A moment bootstrap for the ionic Hubbard model on the square lattice at n = 1

Spin-½ electrons move on an infinite two-dimensional lattice with sites A and B in each cell. Each cell's bonds, with the far end's cell offset in brackets, are A–B, B–A(1,0), B–A(0,1), B–A(1,1). Each site has four bonds.

  H = −Σ_bonds t T_ij + Σ_sites [(U/2) q_i² + ε q_i],

with T_ij = Σ_σ (c†_iσ c_jσ + h.c.) and q_i = n_i − 1. Here t = 1 and U = 4; ε = 3 on A; ε = −3 on B. There is n = 1 electron per site, and e is the ground-state energy per site. Which families of operators raise the lower bound on e most?

Bounds on e are rounded outwards (lower ones down, upper ones up). Gaps and percentages come from the rounded bounds.

For any operators O_a, the matrix ⟨O_a† O_b⟩ is positive semidefinite. The expectation values (moments) of a ground state averaged over the symmetries of H, particle–hole included, obey this. So the least energy of all symmetric moments that do, and that have the given density, is a lower bound, which a sum of squares certifies. Sites are named by position, so B10 is site B of cell (1,0). The equations of motion
  [c↑(A11), H] = −[c↑(B00) + c↑(B01) + c↑(B10) + c↑(B11)] + 3 c↑(A11) + 4(n↓(A11) − ½) c↑(A11),
  [c↑(B00), H] = −[c↑(A00) + c↑(A01) + c↑(A10) + c↑(A11)] − 3 c↑(B00) + 4(n↓(B00) − ½) c↑(B00)
suggest which O to try.

Positive density matrices on single bonds, kept throughout, give e ≥ −3.78415. At that optimum the amplitudes g = ⟨c†_i↑ c_j↑⟩ around site A have Σg² = 4 × 0.443² ≈ 0.785, above Pauli's limit ⟨n↑⟩(1 − ⟨n↑⟩) = 0.283 × 0.717 ≈ 0.203. Operators are taken from windows: those of radius 0 to 2, counted in bonds, around the sites A00 B00 A01 hold 3, 10 and 21 sites. Taking as O every c_i and c†_i in the largest window gives −2.04518. That optimum has Σg² = 4 × 0.184² ≈ 0.135. The site is empty, spin up, spin down or doubly occupied with probabilities 0.575, 0.2125, 0.2125 and 0, for which Cauchy–Schwarz allows 0.2125(√0.575 + √0)² ≈ 0.122, so no state has these moments. Adding b_iσ = (2n_i,−σ − 1)c_iσ gives −1.96453. With windows of radius 0, 1 and 2 this bound is −2.77201, −1.99435 and −1.96453.

Upper bounds come from trial states. Uncorrelated sites, filled at random so as to minimize just the on-site terms, have energy −1. A Hartree–Fock state with no appreciable local spins and about equal densities on equivalent sites gives e ≤ −1.91852. Separate strips holding 7/8 of the bonds, in matrix-product states of bond dimension 50, give e ≤ −1.83697. A gap is the distance from a lower bound to −1.91852, relative to the energy −1 + 1.91852 = 0.91852 gained over the uncorrelated sites.

Each round now tries every remaining family and keeps the best. One-site operators fill the window of radius 2, and the others that of radius 1, which has 12 bonds. Here a pair i, j is a bond; a triple i, j, k is any three connected sites; l is two bonds from i; S is the spin. Adjoints and all spin components are included. The 4-site ρ is the density matrix of the sites B00 A01 B01 A11. A ground state also has ⟨[H, O]⟩ = 0, which is tried for number-conserving O of low degree whose equation needs no new moments. Trials above a size limit were skipped. Each entry is the rise of the rounded lower bound, in percent of the distance 0.04601 from −1.96453 to the upper bound, and 0 stands for anything under 0.05.
family | new moments at first | round 1 | round 2 | round 3 | round 4 | round 5 | round 6
{n_i, n_i², S_i, c†_i c_j} | 132 | 0 | 0.1 | 0.2 | 0 | 0.1 | 0.1
{c_i c_i, c_i c_j} | 48 | 0 | 0 | 0 | 0.1 | 0.1 | 0
q_i c_j | 87 | 7.8 | 3.7 | kept | kept | kept | kept
S_i c_j | 113 | 17.3 | kept | kept | kept | kept | kept
c†_i c_j c_j | 87 | 1.6 | 1.3 | 2.1 | kept | kept | kept
S_i S_j | 30 | 0 | 0 | 0 | 0 | 0 | 0
{c†_i b_j, b†_i b_j} | 243 | 0 | 0 | 0 | 0 | 0 | 0
S_i b_j | 113 | 8.3 | 2.5 | 1.8 | 0.3 | 0.5 | 0.3
c†_i c_j c_k | 1412 | 3.1 | not tried | not tried | not tried | not tried | not tried
S_i c_l | 203 | 2.8 | 3.1 | 1.3 | 1.2 | kept | kept
S_i S_l | 57 | 0 | 0 | 0 | 0 | 0 | 0
4-site ρ | 162 | 0 | 0 | 0.3 | 0.2 | 0.2 | 0.2
⟨[H, O]⟩ = 0 | 0 | 1.9 | 0.6 | 0.1 | 1.1 | 0.8 | kept
Once c†_i c_j c_j is in, the gain from ⟨[H, O]⟩ = 0 grows from 0.1% to 1.1%. Most of what S_i b_j offered in round 1 is also supplied by S_i c_j.

In the ladder each row adds to those above it. The last columns are some uncertified means at one optimum. Sums and limits use their unrounded values.
added | moments | largest matrix | seconds for this solve alone | lower bound | gap | q_i² on A | q_i on A | q_i² on B | q_i on B | T_ij | Σg² | its Cauchy–Schwarz limit
bonds only | 10 | 4 | <0.1 | −3.78415 | 203% | 0.532 | −0.435 | 0.532 | 0.435 | 1.772 | 0.785 | 0.196
c_i | 23 | 21 | <0.1 | −2.04518 | 14% | 0.575 | −0.575 | 0.575 | 0.575 | 0.735 | 0.135 | 0.122
b_i | 49 | 42 | <0.1 | −1.96453 | 5.0% | 0.686 | −0.667 | 0.686 | 0.667 | 0.667 | 0.111 | 0.133
S_i c_j | 162 | 66 | 0.2 | −1.95655 | 4.1% | 0.700 | −0.677 | 0.700 | 0.677 | 0.663 | 0.110 | 0.132
q_i c_j | 289 | 90 | 0.3 | −1.95483 | 4.0% | 0.702 | −0.679 | 0.702 | 0.679 | 0.662 | 0.110 | 0.131
c†_i c_j c_j | 455 | 114 | 0.6 | −1.95388 | 3.8% | 0.704 | −0.680 | 0.704 | 0.680 | 0.661 | 0.109 | 0.131
S_i c_l | 883 | 148 | 4 | −1.95335 | 3.8% | 0.705 | −0.681 | 0.705 | 0.681 | 0.661 | 0.109 | 0.131
⟨[H, O]⟩ = 0 | 883 | 148 | 2 | −1.95298 | 3.8% | 0.706 | −0.681 | 0.706 | 0.681 | 0.661 | 0.109 | 0.131
S_i b_j | 1275 | 172 | 7 | −1.95282 | 3.7% | 0.707 | −0.682 | 0.707 | 0.682 | 0.661 | 0.109 | 0.131
A spin with four neighbours has Σ_j S_i·S_j ≥ −1.5. In the row 'bonds only', site A holds a spin with probability 0.468, which allows −0.702, yet the sum is −1.405. The later rows respect this to 0.01 at that site.

From the bound −1.95282 after round 6, leaving out c_i costs 0.11248; b_i costs 0.03482; S_i c_j costs 0.00154; q_i c_j costs 0.00090; c†_i c_j c_j costs 0.00045; S_i c_l costs 0.00040; ⟨[H, O]⟩ = 0 costs 0.00031; S_i b_j costs 0.00016.

The gap 0.03430 of the best bound splits among the terms of H by the difference of their uncertified means:
term | coefficient per site | mean in the bound | in the best trial state | part of the gap
q_i² on A | 1 | 0.70680 | 0.75977 | 0.0530
q_i on A | 1.5 | −0.68174 | −0.72079 | −0.0586
q_i² on B | 1 | 0.70680 | 0.75977 | 0.0530
q_i on B | −1.5 | 0.68174 | 0.72079 | −0.0586
T_ij | −2 | 0.66059 | 0.63785 | 0.0455

Result: −1.95282 ≤ e ≤ −1.91852, a gap of 3.7%.